Beyond T2 with three-electron density matrices: the silylmethyl anion (H₃SiCH₂⁻) with Si–C at 3.6 Å, (6e, 6o)

The model geometry is Cs, with these bond lengths in Å: Si–C 1.79; C–H1, C–H2 1.10; Si–H3, Si–H5 1.52; Si–H4 1.56. Angles: H4–Si–C 128°, H3–Si–C 113°, H1–C–Si 117°. Dihedrals: H4–Si–C–H1 68°, H3–Si–C–H1 −53°, H5–Si–C–H1 −171°. From there Si–C is set to 3.6 Å, the pieces moving rigidly. H is the Coulomb Hamiltonian of 6 electrons in the 6 natural orbitals of a ¹A′ CASSCF/cc-pVDZ solution, with 10 inner orbitals (8 a′, 2 a″) kept full. This finite model is defined by its integrals in double precision, and its lower bounds say nothing about the continuum.

Orbitals (Cs labels; main atomic weights):
1 (a′): σ(Si–H3, Si–H5); H3/H5 1s 52%, Si 3s 24%
2 (a″): σ(Si–H3, Si–H5); H3/H5 1s 61%, Si 3p 38%
3 (a′): mixed; Si 3p 45%, C 2p 29%
4 (a′): σ*(Si–C); C 2p 68%, Si 3p 11%, non-valence 10%
5 (a′): σ*(Si–H3, Si–H5); H3/H5 1s 43%, Si 3p 34%
6 (a″): σ*(Si–H3, Si–H5); Si 3p 55%, H3/H5 1s 38%

The determinant Φ with occupations |222000⟩ lies at −329.4767 hartree. E is H's lowest singlet eigenvalue, in millihartree (mEh) from there, and −E will be called the correlation energy. How much of the gap that the two-electron conditions leave do the four three-electron conditions close, and which of them matter?

Energy bounds are rounded outwards (lower ones down, upper ones up). The gaps and percentages that follow come from the printed numbers.

⟨H⟩ is linear in the one- and two-electron density matrices (the moments), so its minimum under conditions that every state obeys is a lower bound, here certified in interval arithmetic. The minimizing moments are called the optimum. With annihilators a, occupations n = a†a and their total N, ⟨B†B⟩ ≥ 0 for any linear combination B of monomials aa (D), a†a† (Q) or a†a (G). For aaa (T1) or a†aa (T2), the three-electron terms cancel in ⟨B†B + BB†⟩ ≥ 0. The moments are spin-invariant, and obey the sum rules ⟨X(N − 6)⟩ = ⟨XS_z⟩ = 0 for X = 1 or a†a.

Full CI (95 ¹A′ functions) gives a state Ψ with the leading weights |222000⟩ 0.905, |220200⟩ 0.074, |112011⟩ 0.0069, |202020⟩ 0.0030, |202002⟩ 0.0029, |022020⟩ 0.0025. Ψ proves E ≤ −56.2211 and is numerically exact, so a lower bound's gap to that is its own slack. With two-electron moments alone:
conditions | E ≥ | gap | gap over −E | seconds
DQG | −60.09 | 3.8689 | 6.9% | 0.07
DQG+T1 | −56.638 | 0.4169 | 0.74% | 0.1
DQG+T1+T2 | −56.2547 | 0.0336 | 0.060% | 0.6

T1 and T2 each ask only that a sum of two squares be positive. With three-electron moments as further unknowns, each square can be held positive alone: ⟨B†B⟩ ≥ 0 for B of type aaa (D3) and a†a†a† (Q3), which add up to T1, and a†aa (E3) and a†a†a (F3), which add up to T2. The sum rules, now also with X = a†a†aa, tie the 20 electron triples to the 15 pairs. The unknowns grow from 204 to 1,579, and the new conditions are matrices of these sizes, by spatial symmetry.
operators | a′ | a″
D3, Q3, spin 1/2 | 36 | 34
D3, Q3, spin 3/2 | 8 | 12
E3, F3, spin 1/2 | 112 | 104
E3, F3, spin 3/2 | 44 | 46

Each line below adds some of them to DQG+T1+T2. An eigenvalue is the least value of a condition's mean square over B with coefficients of norm 1, and the last column has those below −10⁻⁵ of the conditions left out, at the optimum found. That optimum is uncertified. Its three-electron moments do not enter ⟨H⟩ and need not be unique, so one violated inequality can sometimes be mended at no cost, even where the whole condition cannot.
added | E ≥ | gap over −E | share of the DQG+T1+T2 gap closed | seconds | eigenvalues
D3 and Q3 | −56.2541 | 0.059% | 1.8% | 3.4 | E3 −0.00071, F3 −0.00078
E3 | −56.2281 | 0.012% | 79% | 5.0 | Q3 −0.00013, F3 −0.00013
F3 | −56.2313 | 0.018% | 70% | 4.8 | D3 −0.00008, E3 −0.00011
E3 and F3 | −56.2219 | 0.0014% | 98% | 5.6 | –
all four | −56.2218 | 0.0012% | 98% | 5.9 | –

With D3 and Q3, the optimum violates F3, for example on orbitals 1, 2 [σ(Si–H3, Si–H5)], 3 [mixed] and 5, 6 [σ*(Si–H3, Si–H5)]. Take B₁ = a†₃↑a†₆↑a₃↓ and B₂ = a†₁↑a†₂↑a₅↓.
rounded mean of | Ψ | optimum
B₁†B₁ = (1−n₃↑)n₃↓(1−n₆↑) = n₃↓ − n₃↑n₃↓ − n₃↓n₆↑ + n₃↑n₃↓n₆↑ | 0.00064 | 0.00061
B₂†B₂ = (1−n₁↑)(1−n₂↑)n₅↓ | 0.00009 | 0.00008
B₁†B₂ = a†₃↓a₆↑a₃↑a†₁↑a†₂↑a₅↓ = −a†₁↑a†₂↑a†₃↓a₆↑a₅↓a₃↑ | −0.00002 | −0.00032
In the last column the cross term's size exceeds the Cauchy–Schwarz limit √(0.00061×0.00008) = 0.00022. For B = B₁ + 2B₂, ⟨B†B⟩ = 0.00061 + 4×0.00008 − 4×0.00032 = −0.00035, against 0.00092 in Ψ. T2 lets this pass, because the optimum's ⟨BB†⟩ is about 3.9, which makes up for it. Imposing this 2×2 block alone gains next to nothing.

The optima can be compared with Ψ. In this selection, n with no arrow counts both spins, and S is an orbital's spin.
rounded mean of | Ψ | all four | DQG+T1+T2 | DQG
n₁ | 1.983 | 1.983 | 1.983 | 1.979
n₂ | 1.976 | 1.976 | 1.976 | 1.974
n₃ | 1.847 | 1.847 | 1.846 | 1.846
n₄ | 0.153 | 0.153 | 0.153 | 0.155
n₅ | 0.023 | 0.023 | 0.023 | 0.024
n₆ | 0.019 | 0.019 | 0.019 | 0.022
a†₄↑a†₄↓a₃↓a₃↑ | −0.263 | −0.263 | −0.263 | −0.262
a†₅↑a†₅↓a₂↓a₂↑ | −0.056 | −0.056 | −0.057 | −0.059
a†₆↑a†₆↓a₂↓a₂↑ | −0.056 | −0.056 | −0.056 | −0.064
S₅·S₆ | −0.006 | −0.006 | −0.006 | −0.004
S₁·S₂ | −0.006 | −0.006 | −0.006 | −0.004

So −56.2218 ≤ E ≤ −56.2211. The three-electron conditions divide the gap by about 0.0336/0.0007 = 48, for 9.8 times the run time.